The anatomy of a DQG certificate for HBeAsH₂, (8e, 9o)

The model geometry is Cs, with these bond lengths in Å: Be–As 2.15; Be–H1 1.34; As–H2, As–H3 1.51. Angles: As–Be–H1 180°, H2–As–Be 90°, H2–As–H3 93°. H is the Coulomb Hamiltonian of 8 electrons in the 9 natural orbitals of a ¹A′ CASSCF/cc-pVDZ solution, with 16 inner orbitals (12 a′, 4 a″) kept full. This finite model is defined by its integrals in double precision, and its lower bounds say nothing about the continuum.

Orbitals (Cs labels; main atomic weights; outer means beyond the valence shells):
1 (a′): σ(Be–As, As–H); As 4p 55%, As 4s 17%
2 (a′): σ(Be–H1); H1 1s 69%, Be 2s 19%
3 (a′): σ(As–H); As 4p 67%, H2/H3 1s 27%
4 (a″): σ(As–H); H2/H3 1s 53%, As 4p 46%
5 (a″): σ*(As–H); As 4p 53%, H2/H3 1s 45%
6 (a′): σ*(As–H); H2/H3 1s 39%, As 4p 34%
7 (a′): σ*(Be–H1); Be 2s 34%, H1 1s 22%, Be 2p 18%
8 (a′), 9 (a″): partly outer

The determinant Φ with occupations |222200000⟩ lies at −2250.5403 hartree. E is H's lowest singlet eigenvalue, in millihartree (mEh) from there, and −E will be called the correlation energy. Which spin and symmetry blocks of the D, Q and G conditions carry the lower bound, and which squares hold its slack?

Energy bounds are rounded outwards (lower ones down, upper ones up). The gaps and percentages that follow come from the printed numbers, except the channels' shares in Φ and Ψ, which are rounded to add up to 100%.

⟨H⟩ is linear in the one- and two-electron density matrices (the moments), so its minimum under conditions that every state obeys is a lower bound, here certified in interval arithmetic. The minimizing moments are called the optimum. With annihilators a, occupations n = a†a and their total N, ⟨B†B⟩ ≥ 0 for any linear combination B of monomials aa (D), a†a† (Q) or a†a (G). The moments are spin-invariant, and obey the sum rules ⟨X(N − 8)⟩ = ⟨XS_z⟩ = 0 for X = 1 or a†a. So the 8 electrons form 10 singlet and 18 triplet pairs, and the 10 holes 15 and 30. The singlet operators are P(p,q) = (a_p↑a_q↓ + a_q↑a_p↓)/√2, P(p,p) = a_p↑a_p↓ and C(p,q) = (a†_p↑a_q↑ + a†_p↓a_q↓)/√2, and the triplets are represented by R(p,q) = a_p↑a_q↑ and M(p,q) = a†_p↑a_q↓. Each condition thus splits into a singlet and a triplet channel, which are matrices with a row for each operator.

Full CI (2,688 ¹A′ functions) gives a state Ψ with the leading weights |222200000⟩ 0.950, |221111000⟩ 0.0076, |222020000⟩ 0.0053, |202200200⟩ 0.0049, |202200002⟩ 0.0041, |220220000⟩ 0.0027 and occupations 1.984, 1.973, 1.971, 1.969, 0.031, 0.030, 0.019, 0.014, 0.009. Ψ proves E ≤ −63.23 and is numerically exact, so a lower bound's gap to that is its own slack. DQG gives E ≥ −68.93 in 1.0 s, a gap of 5.70 mEh, or 9.0% of the correlation energy.

The multipliers found write H − L = Σ w B†B, with L the bound and w ≥ 0 in mEh, up to the sum rules and the spin average. So in Φ the squares add up to −L = 68.93 mEh. These are the largest, with the leading terms of each normalized B (all such details are uncertified).
block | terms of B that annihilate Φ | its other terms | w | ⟨B†B⟩ in Φ | product
G singlet A′ | 0.60 C(4,5) − 0.41 C(3,8) + 0.39 C(1,6) + … | 0.10 C(4,4) + 0.10 C(5,4) − 0.07 C(1,1) + 0.07 C(6,1) − 0.06 C(8,3) + … | 660 | 0.023 | 15.2
Q singlet A′ | 0.97 P†(2,2) − 0.18 P†(2,3) + … | 0.07 P†(7,7) + 0.07 P†(9,9) + 0.05 P†(7,8) + 0.02 P†(6,7) + 0.02 P†(8,8) + … | 472 | 0.013 | 6.14
G singlet A″ | 0.50 C(4,6) − 0.46 C(3,5) + 0.29 C(6,5) + … | 0.06 C(6,4) − 0.06 C(5,3) − 0.02 C(7,4) + 0.02 C(5,1) − 0.01 C(9,1) + … | 714 | 0.0084 | 6.00
Q singlet A′ | 0.63 P†(1,1) + 0.54 P†(1,3) + 0.47 P†(3,3) + … | 0.07 P†(6,6) + 0.06 P†(5,5) + 0.05 P†(8,8) − 0.04 P†(7,8) − 0.03 P†(6,8) + … | 310 | 0.016 | 4.96
That is 47% of the sum.

In Ψ they add up to the gap, and the bound would be exact if every B annihilated Ψ. These are the largest there.
block | terms of B that annihilate Φ | its other terms | w | ⟨B†B⟩ in Ψ | product
G singlet A′ | 0.51 C(1,6) + 0.45 C(1,8) − 0.30 C(1,7) + … | −0.11 C(2,2) + 0.08 C(1,1) + 0.06 C(3,3) + 0.05 C(6,1) + 0.04 C(8,1) + … | 165 | 0.0026 | 0.429
G singlet A″ | 0.52 C(1,4) − 0.38 C(5,6) − 0.36 C(5,8) + … | −0.02 C(5,3) + … | 58.7 | 0.0062 | 0.364
G singlet A″ | 0.50 C(4,6) − 0.46 C(3,5) + 0.29 C(6,5) + … | 0.06 C(6,4) − 0.06 C(5,3) − 0.02 C(7,4) + 0.02 C(5,1) − 0.01 C(9,1) + … | 714 | 0.00043 | 0.307
G singlet A′ | 0.47 C(9,9) + 0.32 C(7,7) + 0.30 C(7,8) + … | 0.47 C(2,2) − 0.19 C(4,4) − 0.15 C(3,3) − 0.13 C(1,1) + … | 1177 | 0.00022 | 0.259
That is 24% of the sum.

Each channel's share of those two sums, over all its squares before rounding, and the bound without it:
channel | rows | in Φ | in Ψ | E ≥ without it | factor on the gap
D singlet | 45 | 16% | 10% | −72.43 | ×1.61
D triplet | 36 | < 1% | 6% | −69.14 | ×1.04
Q singlet | 45 | 19% | 7% | −71.04 | ×1.37
Q triplet | 36 | < 1% | 4% | −69.08 | ×1.03
G singlet | 81 | 48% | 44% | −154.3 | ×16.0
G triplet | 81 | 17% | 29% | −78.18 | ×2.62

Without the G singlet, the optimum violates G, for example on orbitals 1 [σ(Be–As, As–H)], 3 [σ(As–H)], 6 [σ*(As–H)] and 8 [partly outer]. Take B₁ = a†₆↑a₁↑, B₂ = a†₆↓a₁↓ and B₃ = a†₃↑a₈↑.
rounded mean of | Ψ | optimum
B₁†B₁ = n₁↑(1−n₆↑) = n₁↑ − n₁↑n₆↑ | 0.982 | 0.945
B₂†B₂ = n₁↓(1−n₆↓) = n₁↓ − n₁↓n₆↓ | 0.982 | 0.945
B₃†B₃ = (1−n₃↑)n₈↑ = n₈↑ − n₃↑n₈↑ | 0.003 | 0.030
B₁†B₂ = a†₁↑a₆↑a†₆↓a₁↓ = −a†₁↑a†₆↓a₆↑a₁↓ | 0.002 | 0.001
B₁†B₃ = a†₁↑a₆↑a†₃↑a₈↑ = a†₁↑a†₃↑a₈↑a₆↑ | 0.019 | 0.161
B₂†B₃ = a†₁↓a₆↓a†₃↑a₈↑ = a†₁↓a†₃↑a₈↑a₆↓ | 0.029 | 0.130
For B = B₁ + B₂ − 5B₃, the last column gives ⟨B†B⟩ = 0.945 + 0.945 + 25×0.030 + 2×0.001 − 10×0.161 − 10×0.130 = −0.268, against 1.563 in Ψ.

Without the G triplet, the optimum violates G, for example on orbital 2 [σ(Be–H1)]. For B = a†₂↑a₂↓, B†B = (1−n₂↑)n₂↓ = n₂↓ − n₂↑n₂↓ has the mean 0.001 in Ψ, but −0.009 in that optimum.

Without the D singlet, the optimum violates D, for example on orbitals 2 [σ(Be–H1)] and 9 [partly outer]. Take B₁ = a₂↓a₂↑ and B₂ = a₉↓a₉↑.
rounded mean of | Ψ | optimum
B₁†B₁ = n₂↑n₂↓ | 0.986 | 0.984
B₂†B₂ = n₉↑n₉↓ | 0.005 | −0.001
B₁†B₂ = a†₂↑a†₂↓a₉↓a₉↑ | −0.065 | −0.074
The last column's −0.001 for B₂ is already impossible, and the cross term makes it worse. For B = B₁ + 8B₂, ⟨B†B⟩ = 0.984 − 64×0.001 − 16×0.074 = −0.264, against 0.266 in Ψ.

Without the Q singlet, the optimum violates Q, for example on orbitals 3, 4 [σ(As–H)] and 5 [σ*(As–H)]. Take B₁ = a†₅↑a†₅↓, B₂ = a†₄↑a†₄↓ and B₃ = a†₃↑a†₃↓.
rounded mean of | Ψ | optimum
B₁†B₁ = (1−n₅↑)(1−n₅↓) = 1 − n₅↑ − n₅↓ + n₅↑n₅↓ | 0.978 | 0.979
B₂†B₂ = (1−n₄↑)(1−n₄↓) = 1 − n₄↑ − n₄↓ + n₄↑n₄↓ | 0.009 | 0.007
B₃†B₃ = (1−n₃↑)(1−n₃↓) = 1 − n₃↑ − n₃↓ + n₃↑n₃↓ | 0.007 | 0.002
B₁†B₂ = a₅↓a₅↑a†₄↑a†₄↓ = a†₄↑a†₄↓a₅↓a₅↑ | −0.073 | −0.092
B₁†B₃ = a₅↓a₅↑a†₃↑a†₃↓ = a†₃↑a†₃↓a₅↓a₅↑ | −0.052 | −0.059
B₂†B₃ = a₄↓a₄↑a†₃↑a†₃↓ = a†₃↑a†₃↓a₄↓a₄↑ | 0.007 | 0.001
For B = B₁ + 5B₂ + 5B₃, the last column gives ⟨B†B⟩ = 0.979 + 25×0.007 + 25×0.002 − 10×0.092 − 10×0.059 + 50×0.001 = −0.256, against 0.478 in Ψ.

Without the D triplet, the optimum violates D, for example on orbitals 2 [σ(Be–H1)], 3 [σ(As–H)], 7 [σ*(Be–H1)] and 8 [partly outer]. Take B₁ = a₈↑a₂↑, B₂ = a₇↑a₂↑ and B₃ = a₈↑a₃↑.
rounded mean of | Ψ | optimum
B₁†B₁ = n₂↑n₈↑ | 0.00510 | 0.00391
B₂†B₂ = n₂↑n₇↑ | 0.00263 | 0.00163
B₃†B₃ = n₃↑n₈↑ | 0.00337 | 0.00127
B₁†B₂ = n₂↑a†₈↑a₇↑ | −0.00320 | −0.00235
B₁†B₃ = n₈↑a†₂↑a₃↑ | 0.00012 | 0.00024
B₂†B₃ = a†₂↑a†₇↑a₈↑a₃↑ | 0.00060 | 0.00067
For B = B₁ + 2B₂ − B₃, the last column gives ⟨B†B⟩ = 0.00391 + 4×0.00163 + 0.00127 − 4×0.00235 − 2×0.00024 − 4×0.00067 = −0.00086, against 0.00355 in Ψ.

Dropping a single symmetry block of G gives these lower bounds, and factors on the gap.
symmetry | rows | singlet | triplet
A′ | 45 | −148.5 (×15.0) | −76.64 (×2.35)
A″ | 36 | −78.25 (×2.64) | −70.34 (×1.25)